Ground-state conditions that use the Hamiltonian: 6 electrons in 6 orbitals of piperidine with its N–H13 bond stretched to 1.20 Å

Piperidine (C₅H₁₁N, SMILES C1CCNCC1, with its heavy atoms numbered from the left), with its N–H13 bond stretched from 1.02 to 1.20 Å. Bond lengths in Å: C3–N 1.45; C3–H12 1.09. We keep 6 electrons in 6 localized RHF/6-31G orbitals, and freeze the other 42. Filled in the mean field: 1 = σ(C3–N), 2 = σ(C3–H12), 3 = σ(N–H13). Empty: 4 = σ*(N–H13), 5 = σ*(C3–N), 6 = σ*(C3–H12).

H = Σ h_pq E_pq + ½ Σ (pq|rs)(E_pq E_rs − δ_qr E_ps), where E_pq = a_p†a_q + b_p†b_q, and a and b annihilate up and down electrons. Our bounds are for this finite model, defined by these rounded integrals, with h_pq = h_qp, (pq|rs) = (qp|rs) = (rs|pq) and all others zero. Repulsion integrals under 15 were replaced by their mean field. All energies are in millihartree.
h11 = −3230, h22 = −2591, h33 = −2676, h44 = −1956, h55 = −2215, h66 = −1737, h12 = −142, h13 = −196, h14 = −30, h15 = 97, h16 = −50, h23 = 84, h24 = 12, h25 = −97, h26 = −253, h34 = −354, h35 = 85, h36 = 12, h45 = 38, h46 = 31, h56 = −20
(11|11) = 741, (11|22) = 399, (11|33) = 453, (11|44) = 446, (11|55) = 668, (11|66) = 407, (22|22) = 685, (22|33) = 230, (22|44) = 227, (22|55) = 429, (22|66) = 634, (33|33) = 667, (33|44) = 627, (33|55) = 429, (33|66) = 237, (44|44) = 637, (44|55) = 426, (44|66) = 232, (55|55) = 659, (55|66) = 440, (66|66) = 635
(12|12) = 15, (13|13) = 24, (14|14) = 23, (15|15) = 169, (16|16) = 16, (25|25) = 23, (26|26) = 159, (34|34) = 177, (35|35) = 19, (45|45) = 20, (56|56) = 24
(11|12) = 19, (11|13) = 22, (11|15) = −55, (11|23) = −20, (11|25) = 33, (11|26) = 91, (11|34) = 128, (11|35) = −29, (22|12) = 18, (22|14) = −15, (22|15) = 88, (22|16) = 25, (22|24) = 27, (22|34) = 40, (22|35) = −21, (22|36) = −20, (22|56) = 15, (33|13) = 34, (33|14) = 30, (33|15) = −109, (33|24) = −19, (33|25) = 16, (33|26) = 35, (33|34) = 39, (33|36) = 29, (44|13) = 22, (44|14) = 22, (44|15) = −115, (44|24) = −20, (44|25) = 16, (44|26) = 32, (44|34) = 18, (44|36) = 28, (55|15) = −21, (55|23) = −16, (55|25) = 24, (55|26) = 106, (55|34) = 124, (55|35) = −23, (66|15) = 94, (66|16) = 18, (66|24) = 24, (66|34) = 38, (66|35) = −21, (66|36) = −20
(12|25) = 16, (12|56) = 15, (13|14) = 20, (13|15) = −15, (13|35) = −16, (13|45) = −17, (14|45) = −19, (15|26) = 40, (15|34) = −61, (16|56) = 18, (25|56) = 20, (34|46) = 15, (35|45) = 17

We want to raise a lower bound on the energy E of the lowest singlet by using that it is an eigenstate, and not just any state. The variational 2-RDM (two-electron reduced density matrix) lower bound, or bootstrap, is a semidefinite program. Its unknowns are the one- and two-body moments (expectation values), and it minimizes ⟨H⟩ under conditions that the true state meets. The moments that it finds, the minimizer, need not be those of any state. They can be taken real, and averaged over spin rotations. They obey the sum rules ⟨N⟩ = 6, ⟨E_pq N⟩ = 6⟨E_pq⟩ and ⟨S²⟩ = 0, with ⟨b_p†a_q S₊⟩ = 0 since S₊ = Σ a_p†b_p annihilates a singlet. The usual conditions are ⟨O†O⟩ ≥ 0 for every O that removes two electrons (the P condition), adds two (Q) or moves one (G), and each splits into a singlet and a triplet block by the spin of O. We first tried the removal, attachment and spin-flip conditions below on top of P, Q and G, with thresholds just under the exact ones, but together they closed under 1% of the gap. So, to give them more to do, we start with Q alone. At each step we try further conditions, going on to larger ones, up to a limit, if none gains much. We shortlist them by their results, and from that list keep the cheapest that gains at least nine tenths as much as the best.

For orbital 1, say, α1 = a1†a1, β1 = b1†b1, α1′ = 1 − α1, n1 = E11, m1 = 2 − n1, S1 is its spin, and z1, s1 and d1 project on zero, single and double occupation. A configuration lists the number of electrons in each orbital. The upper bound comes from a trial state, here the lowest singlet eigenvector, at −10711.307. Its main configurations, with their weights rounded down, are 222000 96.5%, 220200 1.5%, 202002 0.80%, 022020 0.66%, 121110 0.25%, 112011 0.10%. Numbers are computed in floating point unless they are called proved. Proved bounds are rounded outwards. Unproved energies and gains can be off by 1 in their last digit, as we round them so that they add up. Working uses the printed numbers, an expectation value given without working uses the unrounded moments, and a 0 may be a small number rounded.

Erdahl's T1 condition is ⟨O†O + OO†⟩ ≥ 0 for any sum O of products of three annihilators. The three-body terms cancel.
If O takes the state into sectors whose energies are all at least E + Δ, then ⟨O†[H, O]⟩ ≥ Δ⟨O†O⟩. With O a combination of single annihilators (removal) or creators (attachment), this is a matrix condition on the two-body moments, as in the extended Koopmans theorem. For spin flips, O is a combination of the a_p†b_q, and we add the same inequality for O†, which cancels the three-body terms.

We need proved thresholds Δ. The trial state proves E ≤ −10711.307, and P, Q, G and all of T1 prove these bounds on the neighbouring sectors, all rounded outwards.
Removing an electron gives a doublet, at least −10201.700. So removal energies are at least −10201.700 − (−10711.307) ≥ 509.
Adding an electron gives a doublet, at least −10283.679. So attachment energies are at least −10283.679 − (−10711.307) ≥ 427.
Flipping a spin gives a triplet, at least −10391.809. So spin-flip energies are at least −10391.809 − (−10711.307) ≥ 319.

Step 1. Q alone gives −12591.679, which leaves a gap of 1880.372. We show a few of the moments, rounded, in units of 10⁻³. We mostly pick ones that differ a lot from the trial state's, or that a test below depends on.
moment | meaning | trial state | minimizer
d5 | σ*(C3–N) doubly occupied | 7 | 912
d6 | σ*(C3–H12) doubly occupied | 8 | −1956
n5 | electrons in σ*(C3–N) | 18 | 1911
n4n6 | electrons in σ*(N–H13) times electrons in σ*(C3–H12) | 1 | 6211
S4·S6 | spin correlation of σ*(N–H13) and σ*(C3–H12) | 0 | −2051
E43 | an electron from σ(N–H13) to σ*(N–H13) | −6 | −587
E62n4 | an electron from σ(C3–H12) to σ*(C3–H12), times electrons in σ*(N–H13) | 0 | 881
Against the trial state, the minimizer changes the terms of H that move no electrons by −1656.15. Among the others, it saves most on moving an electron from σ(N–H13) to σ*(N–H13) (−159.32), then an electron from σ(C3–H12) to σ*(C3–H12) (−63.03).

The largest Δ at which each condition holds in the trial state is 540 for removal, 453 for attachment and 458 for spin flips, and in the minimizer −220, 910 and 1. That leaves out the eigenvectors of the right-hand side's matrix with eigenvalues under 0.0001.

At each step we search separately for broken removal, attachment and spin-flip inequalities, and reserve up to two numbered tests for them in this step, and up to one in each later step, even if other kinds of test promise more. To find the other numbered tests, we scan thousands of simple inequalities at the minimizer, and pick a few that it breaks, favouring short ones with a large estimated gain.

(1) This tests the energy of removing an electron from σ*(C3–N), with O = b5. We write out the commutator's largest terms, with the moments as plain numbers, and add the others last.
⟨O†[H, O]⟩ = ⟨−659 d5 − 313 n5 − 208 n4n5 − 214 n5n6 − 124 E43n5 − 106 E62n5 + 209.75 m3n5 + …⟩ = −659(0.9117) − 313(1.911) − 208(−1.7192) − 214(−1.6671) − 124(−1.1729) − 106(−0.6429) + 209.75(0.2576) + 21.68 ≈ −195.3
⟨O†O⟩ = ⟨½ n5⟩ = 0.9555
With Δ = 509, ⟨O†[H, O]⟩ − Δ⟨O†O⟩ = −195.3 − 509(0.9555) ≈ −681.65, which is impossible. The trial state gives 11.83.

(2) This tests the energy of flipping a spin in σ*(C3–H12), with O = a6†b6.
⟨[O†, [H, O]]⟩ = ⟨−106 E62n5 − 32 E62n4 − 28 E63n4 − 20 E52E65 + 64 S5·S6 + 20 E63n6 − 24 E51n6 + …⟩ = −106(−0.6429) − 32(0.8812) − 28(−0.3501) − 20(0.304) + 64(−0.0649) + 20(0.1479) − 24(−0.0964) + (−0.29) ≈ 44.5
⟨O†O + OO†⟩ = ⟨n6 − 2 d6⟩ = 2.9533
With Δ = 319, ⟨[O†, [H, O]]⟩ − Δ⟨O†O + OO†⟩ = 44.5 − 319(2.9533) ≈ −897.6, which is impossible. The trial state gives 1.61.

(3) An odd number of electrons in σ(C3–H12) and σ*(N–H13) leaves a net spin. With Y = m2 + n4 − 2 n6 − 1 and T = S2 − S4, Y + 2Tz is odd, so its square is at least 1, and averaging over rotations gives 3Y² + 4T² ≥ 3.
⟨Y²⟩ = ⟨1 − m2 − n4 + 8 n6 + 2 z2 + 2 d4 + 8 d6 + 2 m2n4 − 4 m2n6 − 4 n4n6⟩ = 1000 − 37 − (−774) + 8(−959) + 2(1) + 2(−1773) + 8(−1956) + 2(−84) − 4(61) − 4(6211) = −50383
⟨T²⟩ = ⟨¾ s2 + ¾ s4 − 2 S2·S4⟩ = ¾(35) + ¾(2773) − 2(−23) = 2152
⟨3Y² + 4T² − 3⟩ = 3(−50383) + 4(2152) − 3000 = −145541, which is impossible. The trial state gives 216.

T2 is like T1, but for products of a creator followed by two annihilators. T2′ extends T2 by letting each of its two squares add its own single annihilators, on any of the same orbitals, to O. Braces limit O to some orbitals. We can ask that a few orbitals have a positive reduced density matrix, with only the electron numbers and spins that the other orbitals can complete. Its higher moments are new unknowns, shared with any other condition on those orbitals.
A condition's cost is its number of Lagrange multipliers: one for an equation or inequality, and r(r + 1)/2 for each spin block with r rows, which makes 2034 for P, Q and G. Its least eigenvalue is that of its matrix at the current minimizer, in the moments' units, with a row for each distinct product of operators. Its gain is the rise in the bound when we add it and solve again. A density matrix has a row for each allowed state. Higher moments are chosen to make the least eigenvalue as large as possible, even where kept conditions share them.
To search for good orbitals for a type of condition, we estimate the gains of many choices, solve with up to three of the most promising, and list the best. Other candidates may just take the orbitals of a numbered test. In all we solve with 16 conditions, and list 12. From a long list like this one we also drop some at random, but never the best of all.
condition | cost | least eigenvalue | gain
(1) alone | 1 | – | 137.732
(2) alone | 1 | – | 714.211
attachment energies ≥ 427 | 21 | – | 0.000
removal energies ≥ 509 | 21 | – | 310.914
T2′ on {4,6} | 81 | −6450 | 1116.983
density matrix of {2,4,6} | 105 | −346 | 1213.848
triplet P | 120 | −500 | 873.802
(3) for every choice of orbitals | 120 | – | 1193.704
singlet P | 231 | −1995 | 1526.690
spin-flip energies ≥ 319 | 666 | – | 1315.012
triplet G | 666 | −2995 | 1727.261
singlet G | 666 | −5990 | 1866.467
We keep singlet G, and the gap falls to 13.905.

Step 2.
moment | meaning | trial state | minimizer
d4 | σ*(N–H13) doubly occupied | 16 | 3
z2 | σ(C3–H12) empty | 8 | 17
m2n4 | holes in σ(C3–H12) times electrons in σ*(N–H13) | 1 | 29
S4·S5 | spin correlation of σ*(N–H13) and σ*(C3–N) | 0 | −13
E62² | a pair from σ(C3–H12) to σ*(C3–H12) | −181 | −249
With K = n4 + n5 + n6 electrons excited, ⟨K(K − 1)⟩/⟨K⟩ would be 1 for double excitations alone. It is 1.05 in the trial state and 2.41 in the minimizer, whose excitations come in larger bunches.

(4) This tests the energy of flipping a spin in σ*(N–H13), with O = a4†b4.
⟨[O†, [H, O]]⟩ = ⟨61 E51E43 + 472 S3·S4 + 61 E51E34 + (160/3) S4·S5 + 17 E31E54 + 128 E43m1 + (184/3) S1·S4 + …⟩ = 61(0.0967) + 472(−0.0104) + 61(−0.0239) + (160/3)(−0.0125) + 17(0.0213) + 128(0.0025) + (184/3)(0.004) + 0.45 ≈ 0.24
⟨O†O + OO†⟩ = ⟨n4 − 2 d4⟩ = 0.0317
With Δ = 319, ⟨[O†, [H, O]]⟩ − Δ⟨O†O + OO†⟩ = 0.24 − 319(0.0317) ≈ −9.87, which is impossible. The trial state gives 3.38. Mixing in 9.87/13.25 ≈ 74% of the trial state would repair it, so alone it can close at most that much of the gap.

(5) Let T = S2 + S3 + S4, the spin of σ(C3–H12), σ(N–H13) and σ*(N–H13), and X = s4 − s2 − s3. If just 4 is singly occupied, X = 1 and a spin is left over, so T² ≥ ¾. Otherwise X ≤ 0. So T² ≥ ¾X.
⟨T² − ¾X⟩ = ⟨(3/2) s2 + (3/2) s3 + 2 S2·S3 + 2 S2·S4 + 2 S3·S4⟩ = (3/2)(−9) + (3/2)(−11) + 2(5) + 2(4) + 2(−10) = −32, which is impossible. The trial state gives 2.5.

Three sets in braces give the orbitals for each of O's three factors. Doublet or quartet limits O to that spin. The stability condition is ⟨[O†, [H, O]]⟩ ≥ 0 for every combination O of the E_pq, which keeps N and S and so can't lower the energy.
We solve with 15 conditions, and list 11.
condition | cost | least eigenvalue | gain
(4) alone | 1 | – | 1.309
attachment energies ≥ 427 | 21 | – | 0.000
removal energies ≥ 509 | 21 | – | 0.000
T2′ on {2,3} | 81 | −17 | 3.403
density matrix of {2,3,4} | 105 | −1.5 | 4.920
triplet P | 120 | −3.2 | 0.804
doublet T2 on {2,3}†{1,5}{2,3} | 136 | −16 | 4.143
singlet P | 231 | −27 | 6.831
spin-flip energies ≥ 319 | 666 | – | 2.369
stability condition | 666 | – | 0.000
triplet G | 666 | −14 | 9.905
The last addition has cut the gain of removal energies ≥ 509 from 310.914 to 0.000. We keep triplet G, and the gap falls to 4.000.

Step 3. The unit is now 10⁻⁴.
moment | meaning | trial state | minimizer
z1 | σ(C3–N) empty | 71 | 86
z3 | σ(N–H13) empty | 155 | 170
m2n4 | holes in σ(C3–H12) times electrons in σ*(N–H13) | 7 | 171
n4n6 | electrons in σ*(N–H13) times electrons in σ*(C3–H12) | 6 | 161
E51E43 | electrons from σ(C3–N) to σ*(C3–N) and from σ(N–H13) to σ*(N–H13) | 1003 | 1112
⟨K(K − 1)⟩/⟨K⟩ is 1.90, against 1.05 in the trial state.

(6) The spin of σ*(C3–N) can couple to σ(C3–N) only while that holds one electron, and S1·S5 is −¾ in a singlet and ¼ in a triplet. So S1·S5 ≥ −¾ s1.
⟨¾ s1 + S1·S5⟩ = ¾(30) + (−31) = −8.5, which is impossible. The trial state gives 4. So alone it can close at most 8.5/12.5 ≈ 68% of the gap.

(7) W = 3 S3·S4 − S3·S6 vanishes unless σ(N–H13) has an unpaired electron. If only orbital 4 has one too, W ≥ −9/4, and if only 6 has, W ≥ −¼. If both have, W is ½ in the quartet and −½ ± ½√13 in the doublets. So, rounding down, W ≥ −(19/8) s3.
⟨(19/8) s3 + 3 S3·S4 − S3·S6⟩ = (19/8)(17) + 3(−21) − 10 ≈ −33, which is impossible. The trial state gives 13.

We solve with 11 conditions, and list 9.
condition | cost | least eigenvalue | gain
(6) alone | 1 | – | 0.170
density matrix of {1,5} | 15 | −1.9 | 0.171
attachment energies ≥ 427 | 21 | – | 0.000
removal energies ≥ 509 | 21 | – | 0.000
density matrix of {3,4,6} | 105 | −2.7 | 0.242
triplet P | 120 | −4.2 | 0.064
doublet T2 on {2,4,5,6}†{2}{5,6} | 136 | −24 | 0.173
singlet P | 231 | −145 | 1.853
spin-flip energies ≥ 319 | 666 | – | 0.000
We keep singlet P, and the gap falls to 2.147.

Step 4.
moment | meaning | trial state | minimizer
m1m2 | holes in σ(C3–N) times holes in σ(C3–H12) | 16 | 87
m1n4 | holes in σ(C3–N) times electrons in σ*(N–H13) | 41 | 98
m2n4 | holes in σ(C3–H12) times electrons in σ*(N–H13) | 7 | 169
n4n6 | electrons in σ*(N–H13) times electrons in σ*(C3–H12) | 6 | 167
E41E53 | electrons from σ(C3–N) to σ*(N–H13) and from σ(N–H13) to σ*(C3–N) | −437 | −323
Against the trial state, the minimizer changes the terms of H that move no electrons by +3.29. Among the others, it saves most on moving two electrons from σ(C3–N) and σ(N–H13) to σ*(N–H13) and σ*(C3–N) (−1.07), then a pair from σ(C3–H12) to σ*(C3–N) (−0.65), then a pair from σ(C3–H12) to σ*(C3–H12) (−0.57).
⟨K(K − 1)⟩/⟨K⟩ is 1.75, against 1.05 in the trial state.

(8) This tests the amplitude for moving a pair from σ(C3–N) to σ(C3–H12) with the T2 operators u = a1†a2a6 and v = b2†b1a6, writing (u,v) for ⟨u†v + vu†⟩.
(u,u) = ⟨α1′α2α6 + α1α2′α6′⟩ = ⟨½ m2 − ¼ m1m2 + ¼ m1n6 − ¼ m2n6 − ⅓ S1·S2 − ⅓ S1·S6 + ⅓ S2·S6⟩ = ½(195) − ¼(87) + ¼(71) − ¼(370) − ⅓(−6) − ⅓(7) + ⅓(−7) ≈ −1.7, which is already impossible
(v,v) = ⟨β1β2′α6 + β1′β2α6′⟩ = ⟨½ m1 − ¼ m1m2 − ¼ m1n6 + ¼ m2n6 − ⅓ S1·S2 − ⅓ S1·S6 + ⅓ S2·S6⟩ = ½(198) − ¼(87) − ¼(71) + ¼(370) − ⅓(−6) − ⅓(7) + ⅓(−7) ≈ 149
(u,v) = ⟨a2†b2†b1a1⟩ = ⟨½ E21²⟩ = ½(67) = 33.5
For O = 5u − v, (O,O) = 25(−1.7) + 149 − 10(33.5) = −228.5, which is impossible. The trial state gives 98. So alone it can close at most 228.5/326.5 ≈ 70% of the gap.

(9) An odd number of electrons in σ(C3–N), σ(N–H13) and σ*(N–H13) leaves a net spin. With Y = m1 + m3 − n4 − 1 and T = S1 + S3 + S4, Y + 2Tz is odd, so 3Y² + 4T² ≥ 3.
⟨Y²⟩ = ⟨1 − m1 − m3 + 3 n4 + 2 z1 + 2 z3 + 2 d4 + 2 m1m3 − 2 m1n4 − 2 m3n4⟩ = 10000 − 198 − 351 + 3(355) + 2(79) + 2(161) + 2(164) + 2(78) − 2(98) − 2(671) = 9942
⟨T²⟩ = ⟨¾ s1 + ¾ s3 + ¾ s4 + 2 S1·S3 + 2 S1·S4 + 2 S3·S4⟩ = ¾(40) + ¾(29) + ¾(28) + 2(−8) + 2(3) + 2(−19) = 24.75
⟨3Y² + 4T² − 3⟩ = 3(9942) + 4(24.75) − 30000 = −75, which is impossible. The trial state gives 6.2.

We solve with 28 conditions, and list 12.
condition | cost | least eigenvalue | gain
(8) alone | 1 | – | 0.119
(9) for every choice of orbitals | 20 | – | 0.021
attachment energies ≥ 427 | 21 | – | 0.000
removal energies ≥ 509 | 21 | – | 0.000
density matrix of {3,4,6} | 105 | −1.3 | 0.065
triplet P | 120 | −5.5 | 0.028
doublet T2 on {2,5,6}†{1}{2,5,6} | 171 | −8.7 | 0.160
quartet T2 on {1,2,4,5}†{1,4,5}{3,4,5} | 300 | −14 | 0.550
density matrices of {1,2,5}, {1,2,6}, {1,3,4} and {2,5,6} | 420 | −1.5 | 0.960
spin-flip energies ≥ 319 | 666 | – | 0.000
T1 on {1,2,3,4,5} | 875 | −19 | 1.097
T2 on {1,2,3,5,6}†{1,2}{5,6} | 1030 | −18 | 0.561
We keep T1 on {1,2,3,4,5}, and the gap falls to 1.050.

Step 5.
moment | meaning | trial state | minimizer
d6 | σ*(C3–H12) doubly occupied | 84 | 88
m2n4 | holes in σ(C3–H12) times electrons in σ*(N–H13) | 7 | 142
n4n6 | electrons in σ*(N–H13) times electrons in σ*(C3–H12) | 6 | 138
E12E65 | electrons from σ(C3–H12) to σ(C3–N) and from σ*(C3–N) to σ*(C3–H12) | −66 | −107
E51E43 | electrons from σ(C3–N) to σ*(C3–N) and from σ(N–H13) to σ*(N–H13) | 1003 | 1062
⟨K(K − 1)⟩/⟨K⟩ is 1.53, against 1.05 in the trial state.

(10) This tests the amplitude for moving two electrons from σ(C3–H12) and σ*(C3–N) to σ(C3–N) and σ*(C3–H12) with the T2 operators u = b6†a2a6, v = b5†a5a6 and w = b5†a1a6.
(u,u) = ⟨α2α6β6′ + α2′α6′β6⟩ = ⟨½ n6 − d6 + ⅔ S2·S6⟩ = ½(186) − 88 + ⅔(−8) ≈ −0.3, which is already impossible
(v,v) = ⟨α5β5′α6 + α5′β5α6′⟩ = ⟨½ n5 − d5 + ⅔ S5·S6⟩ = ½(192) − 75 + ⅔(−3) = 19
(w,w) = ⟨α1β5′α6 + α1′β5α6′⟩ = ⟨½ n6 + ¼ m1n5 − ¼ m1n6 − ¼ n5n6 + ⅓ S1·S5 + ⅓ S1·S6 + ⅓ S5·S6⟩ = ½(186) + ¼(327) − ¼(54) − ¼(45) + ⅓(−29) + ⅓(3) + ⅓(−3) ≈ 140
(u,v) = ⟨−a5†b6†b5a2⟩ = ⟨−⅙ E62n5 − ⅓ E52E65⟩ = −⅙(−4) − ⅓(−12) ≈ 4.7
(u,w) = ⟨−a1†b6†b5a2⟩ = ⟨−⅓ E12E65 − ⅙ E62E15⟩ = −⅓(−107) − ⅙(119) ≈ 15.8
(v,w) = ⟨−a5†a1β5 + a5†a1α6⟩ = ⟨−½ E51n5 + ⅙ E51n6 − ⅙ E61E56⟩ = −½(−5) + ⅙(0) − ⅙(0) = 2.5
For O = 12u − 2v − w, (O,O) = 144(−0.3) + 4(19) + 140 − 48(4.7) − 24(15.8) + 4(2.5) = −422, which is impossible. The trial state gives 167.

We solve with 11 conditions, and list 7.
condition | cost | least eigenvalue | gain
attachment energies ≥ 427 | 21 | – | 0.000
removal energies ≥ 509 | 21 | – | 0.000
triplet P | 120 | −2.9 | 0.050
T2′ on {1,2,6} | 606 | −4.6 | 0.146
spin-flip energies ≥ 319 | 666 | – | 0.000
density matrix of {1,2,5,6} | 860 | −0.30 | 0.378
doublet T2 on {1,4,5,6}†{2,6}{1,2,5} | 990 | −8.6 | 0.175
The last addition has raised the gain of triplet P from 0.028 to 0.050. We keep the density matrix of {1,2,5,6}, and the gap falls to 0.672.

How much does the threshold matter? The least spin-flip energy, from the sectors' lowest eigenvalues, is 454.8. We impose the spin-flip condition with several thresholds, valid or not.
Δ | bound at the start | with our other additions
219 | −11429.010 | −10711.979
319 | −11276.667 | −10711.979
463 | −11092.607 | −10711.388
508 | −11022.278 | over 100 above the trial state
558 | −10855.471 | over 100 above the trial state
From Δ = 508 on, a result lies above the trial state's −10711.307. So a threshold that is only guessed can give a false bound.

Our five additions cost 3298. Leaving out each addition in turn would lose 8.503, 0.236, 0.032, 0.643 and 0.378. For comparison, P, Q and G leave 2.119 alone, or 0.040 with all of T2′.

For the conditions that we kept, the Lagrange multipliers write H as a constant plus terms with nonnegative expectation values (a sum-of-squares certificate, too long to print). Rounding them and the trial state, checking in exact arithmetic and rounding the result outwards proves −10711.980 ≤ E ≤ −10711.307.
Evaluating the certificate in the trial state shows where the remaining gap is, rounded so as to add up: 0.047 in Q, 0.353 in singlet G, 0.108 in triplet G, 0.012 in singlet P, 0.111 in T1 on {1,2,3,4,5} and 0.041 in the density matrix of {1,2,5,6}.